Bounds on the magnetization of the Kondo–Hubbard model on the two-leg ladder with flux π at n = 1

Spin-½ electrons move on an infinite one-dimensional lattice with sites A and B in each cell. Each site i also has a localized spin ½, labelled i′. Each cell's bonds, with the far end's cell offset in brackets, are of two types:
  α: A–A(1), with t = 1; B–B(1), with t = −1
  β (rungs): A–B, with t = 1.5
Each site has three bonds.

  H = −Σ_bonds t T_ij + Σ_sites [(U/2) q_i² + J_K S_i·S_i′],

with T_ij = Σ_σ (c†_iσ c_jσ + h.c.), q_i = n_i − 1 and S_i the spin at i. Here U = 3 and J_K = 1.5. There is n = 1 electron per site. Let m be twice the total Sᶻ per site, and e(m) the lowest energy per site at that m. How large can m be in a ground state, with and without a field term −b m?

Bounds are rounded outwards (lower ones down, upper ones up), and the lines' intercepts down; a tiny safety margin can shift even round values. Percentages come from the printed numbers, and the percentage of saturation is rounded up.

Lower bounds come from Anderson's argument. In a symmetry-averaged state equivalent terms have equal means, so one cell of H − 2bSᶻ has the same mean as any cluster operator h with the same total coefficient for each type of term. That mean is at least the lowest level of h over all particle numbers. All sites are equivalent. Symmetries may change signs of c, so within a type a hopping on a bond of opposite t counts with a minus sign. The coefficients are optimized on the sites A0 B0 A1, and then on A0 B0 A1 B1, there with T_ij and S_i·S_j allowed on further pairs, in 0.8 s a point. Sites are named by position, so B1 is site B of cell 1. Upper bounds are from matrix-product states of bond dimension up to 56. The gap between the two is given relative to the energy 0.538 that the lowest trial state gains over uncorrelated sites, filled at random so as to minimize just the on-site terms. These have energy −1.125.

At m = 1/2, with sites numbered from 1 as listed, the coefficients on three sites, at b = 0.07, round to
  h = −2 T_13 − 1.5 T_12 + 2.63 S_1·S_1′ + 0.13 S_2·S_2′ + 0.24 S_3·S_3′ + 2.87 q_1² − 0.24 q_2² + 0.37 q_3² − 0.33 Sᶻ_1 − 0.04 Sᶻ_2 + 0.09 Sᶻ_3 − 0.19 Sᶻ_1′ − 0.02 Sᶻ_2′ − 0.07 Sᶻ_3′.
With 0, 1, 2, … electrons the lowest levels are about 2.86, −2.97, −4.171, −4.172, −4.171, −2.97, 2.86. The proved minimum gives e ≥ [−4.1717 + 0.07]/2 ≥ −2.051.

At m = 5/3, the coefficients on three sites, at b = 3, round to
  h = −2 T_13 − 1.5 T_12 + 0.94 S_1·S_1′ + 1.04 S_2·S_2′ + 1.02 S_3·S_3′ + 2.15 q_1² + 0.18 q_2² + 0.67 q_3² − 5.68 Sᶻ_1 − 2.8 Sᶻ_2 − 3.52 Sᶻ_3 − 3.77 Sᶻ_1′ − 4.17 Sᶻ_2′ − 4.06 Sᶻ_3′.
The levels are about −3.00, −9.21, −10.92, −11.255, −10.92, −9.21, −3.00. The proved minimum gives e ≥ [−11.2548 + 3 × 10/3]/2 ≥ −0.628. A separate certificate, not shown, has less rounded coefficients, and its own minimum over all particle numbers gives −0.627.

The table's other lower bounds, including all those on 4 sites, come from separate certificates that are not shown. Unless stated otherwise, what follows uses the better lower bound in each row. Full polarization is m = 2. Each certificate holds at every m, as a line of slope b below e(m).
m | lower bound, 3 sites | lower bound, 4 sites | upper bound | gap | the better bound's line
0 | −2.070 | −2.024 | −1.663 | 67% | −2.024
1/2 | −2.051 | −1.966 | −1.563 | 75% | −2.025 + 0.117m
1 | −1.917 | −1.881 | −1.439 | 82% | −2.719 + 0.838m
4/3 | −1.628 | −1.138 | −0.876 | 49% | −4.11 + 2.229m
3/2 | −1.128 | −0.767 | −0.578 | 35% | −4.112 + 2.23m
5/3 | −0.627 | −0.387 | −0.269 | 22% | −4.192 + 2.283m
The fully polarized state is a single product state, with e(2) = 0.375 exactly.

Without a field, no line may lie above a trial energy at the ground state's m. Here the state with m = 0 reaches −1.663, so m ≤ (−1.663 + 4.110)/2.229 ≤ 1.10. That is 55% of saturation at most. By convexity and spin reversal e(0) is the minimum, so full polarization costs at least 0.375 + 1.663 = 2.038 and at most 0.375 + 2.024 = 2.399 per site. To beat the state with m = 5/3, saturation needs b ≥ (0.375 + 0.269)/(1/3) ≥ 1.932.

In a field, m minimizes e − bm. A line a + sm and a trial value Φ of e − bm then require a + (s − b)m ≤ Φ.
  At b = 0.5 the state with m = 1 reaches −1.939, so m ≤ (−1.939 + 4.110)/(2.229 − 0.5) ≤ 1.26.
  At b = 0.9 the state with m = 1 reaches −2.339, so m ≥ (−2.339 + 2.025)/(0.117 − 0.9) ≥ 0.40 and m ≤ (−2.339 + 4.110)/(2.229 − 0.9) ≤ 1.34.
  At b = 1.4 the state with m = 1 reaches −2.839, so m ≥ (−2.839 + 2.025)/(0.117 − 1.4) ≥ 0.63 and m ≤ (−2.839 + 4.192)/(2.283 − 1.4) ≤ 1.54.
  At b = 1.8 the state with m = 3/2 reaches −3.278, so m ≥ (−3.278 + 2.025)/(0.117 − 1.8) ≥ 0.74 and m ≤ (−3.278 + 4.192)/(2.283 − 1.8) ≤ 1.90.

Convexity also brackets the field that holds a given m between chords (lower limits under 0.01 are left out):
  m = 1/2: b ≤ (−1.439 + 1.966)/0.5 ≤ 1.06
  m = 1: b ≤ (0.375 + 1.881) ≤ 2.26
  m = 4/3: b ≥ (−1.138 + 1.439)/(1/3) ≥ 0.90 and b ≤ (0.375 + 1.138)/(2/3) ≤ 2.27
  m = 3/2: b ≥ (−0.767 + 1.439)/0.5 ≥ 1.34 and b ≤ (0.375 + 0.767)/0.5 ≤ 2.29
  m = 5/3: b ≥ (−0.387 + 1.439)/(2/3) ≥ 1.57 and b ≤ (0.375 + 0.387)/(1/3) ≤ 2.29